²³Na in Elliott's model with spin–orbit coupling: Casimir bounds

²³Na is modelled as three protons and four neutrons in the sd shell, a finite basis of six oscillator orbitals, outside ¹⁶O. In MeV,
H = −0.02 Q·Q − Σl·s,
where Q = Σ √(16π/5) r²Y₂ is Elliott's quadrupole operator within the shell (oscillator length 1), and Σl·s is the spin–orbit coupling. Bound the ground-state energy E.

Bounds are rounded outwards (lower ones down, upper ones up). Gaps come from the printed numbers.

E is at least the sum of the terms' separate minima, which group theory bounds. Q·Q = 4C − 3L(L + 1) ≤ 4C, with the SU(3) Casimir C = λ² + μ² + λμ + 3λ + 3μ. The orbital symmetry is a Young diagram of 7 boxes, with at most four columns (for the four spin–isospin states). Its greatest C comes from giving its rows to orbitals (n_z, n_x, n_y) in an extreme order, with λ = Σ(n_z − n_x) and μ = Σ(n_x − n_y). For [4 3],
4·(2,0,0) + 3·(1,1,0) = (11, 3, 0), so (λ, μ) = (8, 3) and C = 130.
The best eight of the ten diagrams are:
diagram | quanta | (λ, μ) | C | −0.08 C
[4 3] | (11, 3, 0) | (8, 3) | 130 | −10.4
[4 2 1] | 4·(2,0,0) + 2·(1,1,0) + (1,0,1) = (11, 2, 1) | (9, 1) | 121 | −9.68
[3 3 1] | 3·(2,0,0) + 3·(1,1,0) + (1,0,1) = (10, 3, 1) | (7, 2) | 94 | −7.52
[4 1 1 1] | 4·(2,0,0) + (1,1,0) + (1,0,1) + (0,2,0) = (10, 3, 1) | (7, 2) | 94 | −7.52
[3 2 2] | 3·(2,0,0) + 2·(1,1,0) + 2·(1,0,1) = (10, 2, 2) | (8, 0) | 88 | −7.04
[3 2 1 1] | 3·(2,0,0) + 2·(1,1,0) + (1,0,1) + (0,2,0) = (9, 4, 1) | (5, 3) | 73 | −5.84
[2 2 2 1] | 2·(2,0,0) + 2·(1,1,0) + 2·(0,2,0) + (1,0,1) = (7, 6, 1) | (1, 5) | 49 | −3.92
[3 1 1 1 1] | 3·(2,0,0) + (1,1,0) + (1,0,1) + (0,2,0) + (0,1,1) = (8, 4, 2) | (4, 2) | 46 | −3.68

Next, l·s is 1 in d5/2, 0 in s1/2 and −3/2 in d3/2. Filling in that order with protons and with neutrons, Σl·s ≤ [3·1] + [4·1] = 7. Together, E ≥ −10.4 − 1·7 = −17.4 MeV.

The density-matrix conditions DQG (⟨O†O⟩ ≥ 0 for O quadratic in the nucleon operators) and T1, T2 (⟨O†O + OO†⟩ ≥ 0 for cubic O), averaged over isospin with ⟨T²⟩ ≥ 3/4, treat the terms together. The caps Q·Q ≤ 520 and Σl·s ≤ 7 can be added to them. Gaps to the best upper bound are shares of the quadrupole energy's cap, 10.4 MeV, and the relaxations' means are uncertified.
method | bound | gap | ⟨Q·Q⟩ | ⟨Σl·s⟩ | time
separate minima | ≥ −17.40 | 38% | – | – | –
DQG | ≥ −15.24 | 17% | 532.49 | 4.58 | 90 ms
DQG, caps | ≥ −15.22 | 17% | 520.00 | 4.82 | 90 ms
DQG, T1, T2 | ≥ −14.23 | 7.4% | 463.31 | 4.96 | 0.8 s
DQG, T1, T2, caps | ≥ −14.23 | 7.4% | 463.31 | 4.96 | 0.8 s
Hartree–Fock | ≤ −12.47 | – | 362.18 | 5.23 | 0.1 s
diagonalization | ≤ −13.46 | – | 419.95 | 5.07 | 0.4 s

The DQG optimum exceeds Q·Q's cap by 12.49. Adding one cap alone raises its bound to −15.22 for Q·Q, and the other changes nothing to these digits. With T1 and T2, the caps add nothing to these digits. In the best trial state, the terms fall short of their caps by 0.02·(520 − 419.95) ≈ 2.00 MeV (Q·Q) and 1·(7 − 5.07) ≈ 1.93 MeV (Σl·s). In all, −14.23 ≤ E ≤ −13.46 MeV, with the lower bound from the row for DQG, T1 and T2, whose own certificate isn't printed. Since no other term can pass its cap, the ground state has ⟨Q·Q⟩ ≥ (13.46 − 1·7)/0.02 ≥ 323.